Local energies for the spin-1/2 XXZ model on a graph of seven sites and 13 bonds

The bonds ⟨ij⟩ are 1–2, 1–3, 2–3, 2–4, 2–5, 2–6, 2–7, 3–4, 3–5, 3–6, 3–7, 4–5, 6–7. H = Σ J [Δ SᵢᶻSⱼᶻ − SᵢˣSⱼˣ − SᵢʸSⱼʸ], in the sector whose total Sᶻ is N below its maximum. Enclose the lowest eigenvalue E₀ for
  (a) N = 2; J = 4; Δ = 0
  (b) N = 2; J = 4; Δ = 4
  (c) N = 2; J = 4; Δ = 1

Bounds are rounded outwards (lower ones down, upper ones up). Percentages come from the rounded numbers as printed.

(a) No off-diagonal element is positive, so by Perron–Frobenius some ground state is nonnegative and has every symmetry. Up to the site permutations (4 6 5 7), (2 3) and (4 5), the amplitudes (with their weights) are ψ₁ on ↓↓↑↑↑↑↑ (2), ψ₂ on ↓↑↑↓↑↑↑ (4), ψ₃ on ↑↓↓↑↑↑↑ (1), ψ₄ on ↑↓↑↓↑↑↑ (8), ψ₅ on ↑↑↑↓↓↑↑ (2), ψ₆ on ↑↑↑↓↑↓↑ (4). The weight w counts the configurations that share an amplitude. H is symmetric for the squared norm Σ wψ², and ⟨H⟩ = Σ wψ(Hψ)/Σ wψ². On the amplitudes, H acts as
  (Hψ)₁ = −2ψ₁ − 8ψ₂ − 2ψ₃
  (Hψ)₂ = −4ψ₁ − 2ψ₂ − 4ψ₄
  (Hψ)₃ = −4ψ₁ − 16ψ₄
  (Hψ)₄ = −2ψ₂ − 2ψ₃ − 4ψ₄ − 2ψ₅ − 4ψ₆
  (Hψ)₅ = −8ψ₄
  (Hψ)₆ = −8ψ₄ − 4ψ₆
The row sums are −12, −10, −20, −14, −8, −12, so E₀ ≥ −20 (Gershgorin).

For any positive ψ, the lowest level is a weighted average of the entry-by-entry ratios Hψ/ψ, as the overlap of ψ with that nonnegative ground state shows. So the least ratio is a lower bound (Barta), while ⟨H⟩ is an upper bound. ψ = (2, 2, 4, 3, 2, 3) gives Hψ = (−28, −24, −56, −40, −24, −36), with ratios of about −14, −12, −14, −13.33, −12, −12. The least gives E₀ ≥ −14, and ⟨H⟩ = (−112 − 192 − 224 − 960 − 96 − 432)/(8 + 16 + 16 + 72 + 8 + 36) = −168/13 ≤ −12.9230.

ψ = (8, 7, 16, 11, 7, 10) gives Hψ = (−104, −90, −208, −144, −88, −128), with ratios of about −13, −12.86, −13, −13.09, −12.57, −12.8. The least gives E₀ ≥ −144/11 ≥ −13.0910, and ⟨H⟩ = (−1664 − 2520 − 3328 − 12672 − 1232 − 5120)/(128 + 196 + 256 + 968 + 98 + 400) = −428/33 ≤ −12.9696.

ψ = (40, 35, 80, 55, 34, 49) gives Hψ = (−520, −450, −1040, −714, −440, −636), with ratios of about −13, −12.86, −13, −12.98, −12.94, −12.98. The least gives E₀ ≥ −13, and ⟨H⟩ = (−41600 − 63000 − 83200 − 314160 − 29920 − 124656)/(3200 + 4900 + 6400 + 24200 + 2312 + 9604) ≤ −12.9709.

Hence −13 ≤ E₀ ≤ −12.9709, a gap of 0.22% of the trial energy's depth below the best unsymmetrized configuration (at 0). Numerically (uncertified) E₀ ≈ −12.9711, so the lower bound has over 99% of the slack.

(b) Now
  (Hψ)₁ = 2ψ₁ − 8ψ₂ − 2ψ₃
  (Hψ)₂ = −4ψ₁ + 10ψ₂ − 4ψ₄
  (Hψ)₃ = −4ψ₁ − 28ψ₃ − 16ψ₄
  (Hψ)₄ = −2ψ₂ − 2ψ₃ − 8ψ₄ − 2ψ₅ − 4ψ₆
  (Hψ)₅ = −8ψ₄ + 20ψ₅
  (Hψ)₆ = −8ψ₄
The row sums are −8, 2, −48, −18, 12, −8, so E₀ ≥ −48.

ψ = (1, 1, 6, 1, 1, 1) gives Hψ = (−18, 2, −188, −28, 12, −8), with ratios of about −18, 2, −31.33, −28, 12, −8. The least gives E₀ ≥ −94/3 ≥ −31.3334, and ⟨H⟩ = (−36 + 8 − 1128 − 224 + 24 − 32)/(2 + 4 + 36 + 8 + 2 + 4) = −347/14 ≤ −24.7857.

ψ = (2, 1, 18, 2, 1, 1) gives Hψ = (−40, −6, −544, −60, 4, −16), with ratios of about −20, −6, −30.22, −30, 4, −16. The least gives E₀ ≥ −272/9 ≥ −30.2223, and ⟨H⟩ = (−160 − 24 − 9792 − 960 + 8 − 64)/(8 + 4 + 324 + 32 + 2 + 4) = −5496/187 ≤ −29.3903.

ψ = (6, 2, 87, 9, 2, 3) gives Hψ = (−178, −40, −2604, −266, −32, −72), with ratios of about −29.67, −20, −29.93, −29.56, −16, −24. The least gives E₀ ≥ −868/29 ≥ −29.9311, and ⟨H⟩ = (−2136 − 320 − 226548 − 19152 − 128 − 864)/(72 + 16 + 7569 + 648 + 8 + 36) ≤ −29.8416.

Hence −29.9311 ≤ E₀ ≤ −29.8416, a gap of 4.9% of the trial energy's depth below the best unsymmetrized configuration (at −28). Numerically E₀ ≈ −29.8576, so the lower bound has 82% of the slack.

(c) Now
  (Hψ)₁ = −ψ₁ − 8ψ₂ − 2ψ₃
  (Hψ)₂ = −4ψ₁ + ψ₂ − 4ψ₄
  (Hψ)₃ = −4ψ₁ − 7ψ₃ − 16ψ₄
  (Hψ)₄ = −2ψ₂ − 2ψ₃ − 5ψ₄ − 2ψ₅ − 4ψ₆
  (Hψ)₅ = −8ψ₄ + 5ψ₅
  (Hψ)₆ = −8ψ₄ − 3ψ₆
The row sums are −11, −7, −27, −15, −3, −11, so E₀ ≥ −27.

ψ = (2, 1, 5, 2, 1, 2) gives Hψ = (−20, −15, −75, −32, −11, −22), with ratios −10, −15, −15, −16, −11, −11. The least gives E₀ ≥ −16, and ⟨H⟩ = (−80 − 60 − 375 − 512 − 22 − 176)/(8 + 4 + 25 + 32 + 2 + 16) = −1225/87 ≤ −14.0804.

ψ = (5, 4, 17, 7, 3, 5) gives Hψ = (−71, −44, −251, −103, −41, −71), with ratios of about −14.2, −11, −14.76, −14.71, −13.67, −14.2. The least gives E₀ ≥ −251/17 ≥ −14.7648, and ⟨H⟩ = (−710 − 704 − 4267 − 5768 − 246 − 1420)/(50 + 64 + 289 + 392 + 18 + 100) ≤ −14.3647.

ψ = (21, 14, 82, 33, 14, 23) gives Hψ = (−297, −202, −1186, −477, −194, −333), with ratios of about −14.14, −14.43, −14.46, −14.45, −13.86, −14.48. The least gives E₀ ≥ −333/23 ≥ −14.4783, and ⟨H⟩ = (−12474 − 11312 − 97252 − 125928 − 5432 − 30636)/(882 + 784 + 6724 + 8712 + 392 + 2116) ≤ −14.4331.

Hence −14.4783 ≤ E₀ ≤ −14.4331, a gap of 0.61% of the trial energy's depth below the best unsymmetrized configuration (at −7). Numerically E₀ ≈ −14.4338, so the lower bound has 98% of the slack.